Hydrogen in a spherical cavity: local-energy bounds

In atomic units, H = −½∇² − 1/r acts in the 3D continuum region r < 1, with ψ = 0 at r = 1. Bound E, the lowest level with ℓ = 1, from both sides. Levels are counted within that sector.

Bounds, including intermediate ones, are rounded outwards (lower ones down, upper ones up). Gaps and shortfalls come from the printed numbers.

Removing the wall at r = 1 lowers every level, to the Coulomb level n = 1 + 1 = 2, so E ≥ −1²/(2·2²) = −0.1250. A share 0.11 of the kinetic energy holds −1/r above its level n = 2, −0.125/0.11. The other 0.89 sees the empty cavity, whose lowest level exceeds 10.09, so E ≥ 0.89·10.09 − 0.125/0.11 ≥ 7.843. The tangent 1/r ≤ (11/32)/r² + 8/11 turns the empty cavity's Bessel order 3/2 into 5/4. That function's first positive zero exceeds 4.165, so E ≥ 4.165²/2 − 8/11 ≥ 7.946.

Put r = x and write the radial function as r f(x). On 0 < x < 1,
  Hf = [−x f″ − 4f′ − 2f]/(2x).
The boundary condition is f(1) = 0. If f > 0 inside, E lies between the extremes of the local energy e = Hf/f (Barta). For e to stay finite, f needs f′(0) = −½f(0) (the cusp) and f″(1) = −4f′(1).

For f = a₀ + a₁x + a₂x² + a₃x³ that means a₀ + 2a₁ = 0, a₀ + a₁ + a₂ + a₃ = 0 and 2a₁ + 5a₂ + 9a₃ = 0, so f = 8 − 4x − 11x² + 7x³ = (1 − x)(8 + 4x − 7x²). Then e = (59 + 7x)/(8 + 4x − 7x²), which is least near x = 0.21 and greatest at x = 1, so 7.08 ≤ E ≤ 13.2.

Degree 4 allows:
  f = (1 − x)(2 + x − 3x² + x³) = 2 − x − 4x² + 4x³ − x⁴,
  f′ = −1 − 8x + 12x² − 4x³,
  f″ = −8 + 24x − 12x²,
  2x·Hf = 42x − 64x² + 20x³ + 2x⁴,
  e = (21 − 11x − x²)/(2 + x − 3x² + x³).
Expand both polynomials in x^j(1 − x)^(3 − j):
j | numerator | denominator | ratio
0 | 21 | 2 | 10.50
1 | 52 | 7 | 7.43
2 | 40 | 5 | 8.00
3 | 9 | 1 | 9.00
The denominators are positive, so f has no other zero and e is a weighted mean of the ratios. Rows 1 and 0, rounded outwards, prove 7.42 ≤ E ≤ 10.50. Subdivision sharpens that to 8.08 ≤ E ≤ 10.50, with e least near x = 0.59.

Degree 8 does better:
  f = (1 − x)(158 + 79x − 165x² − 66x³ + 68x⁴ + 33x⁵ − 32x⁶ + 6x⁷) = 158 − 79x − 244x² + 99x³ + 134x⁴ − 35x⁵ − 65x⁶ + 38x⁷ − 6x⁸,
  f′ = −79 − 488x + 297x² + 536x³ − 175x⁴ − 390x⁵ + 266x⁶ − 48x⁷,
  f″ = −488 + 594x + 1608x² − 700x³ − 1950x⁴ + 1596x⁵ − 336x⁶,
  2x·Hf = 2598x − 1294x² − 3950x³ + 1132x⁴ + 3580x⁵ − 2530x⁶ + 452x⁷ + 12x⁸,
  e = (1299 + 652x − 1323x² − 757x³ + 1033x⁴ − 232x⁵ − 6x⁶)/(158 + 79x − 165x² − 66x³ + 68x⁴ + 33x⁵ − 32x⁶ + 6x⁷).
Expand both polynomials in x^j(1 − x)^(7 − j):
j | numerator | denominator | ratio
0 | 1299 | 158 | 8.2215
1 | 9745 | 1185 | 8.2236
2 | 29868 | 3627 | 8.2349
3 | 47873 | 5824 | 8.2200
4 | 43280 | 5264 | 8.2219
5 | 22154 | 2694 | 8.2235
6 | 5991 | 729 | 8.2181
7 | 666 | 81 | 8.2222
Rows 6 and 2, rounded outwards, prove 8.2181 ≤ E ≤ 8.2350. Subdivision sharpens that to 8.2207 ≤ E ≤ 8.2263, with e least near x = 0.90.

The next level in the sector is Δ ≈ 19.3 higher. Polynomials fitted to flatten e about a numerical solution's energy, checked exactly, give:
degree | lower | upper | gap/Δ | seconds
5 | 8.06 | 8.39 | 0.017 | 0.007
7 | 8.2193 | 8.2269 | 3.9e-4 | 0.01
9 | 8.223089 | 8.223187 | 5.1e-6 | 0.01
11 | 8.22313790 | 8.22313873 | 4.3e-8 | 0.02

At E ≈ 8.223 the eigenfunction's series begins 1 − 0.5x − 1.54x² + 0.628x³ + 0.862x⁴ − 0.302x⁵, and f/158 begins 1 − 0.5x − 1.54x² + 0.627x³ + 0.848x⁴ − 0.222x⁵. The printed f of degree 8 has ⟨r⟩ ≈ 0.5816, against 0.5816 for the eigenfunction (both uncertified). Its bounds are 2.9e-4 Δ apart, while its mean energy is only 6.5e-9 Δ above E (from unrounded values). The comparison bounds fall short of the best upper bound by 0.43 Δ (free atom), 0.020 Δ (shared kinetic energy) and 0.014 Δ (inverse-square tangent).

Local-energy bounds on the same level with ∂ψ/∂r = −σψ at r = 1:
σ | lower | upper
0 | 0.844 | 0.845
1 | 2.373 | 2.374
10 | 6.563 | 6.564
∞ (ψ = 0) | 8.223 | 8.224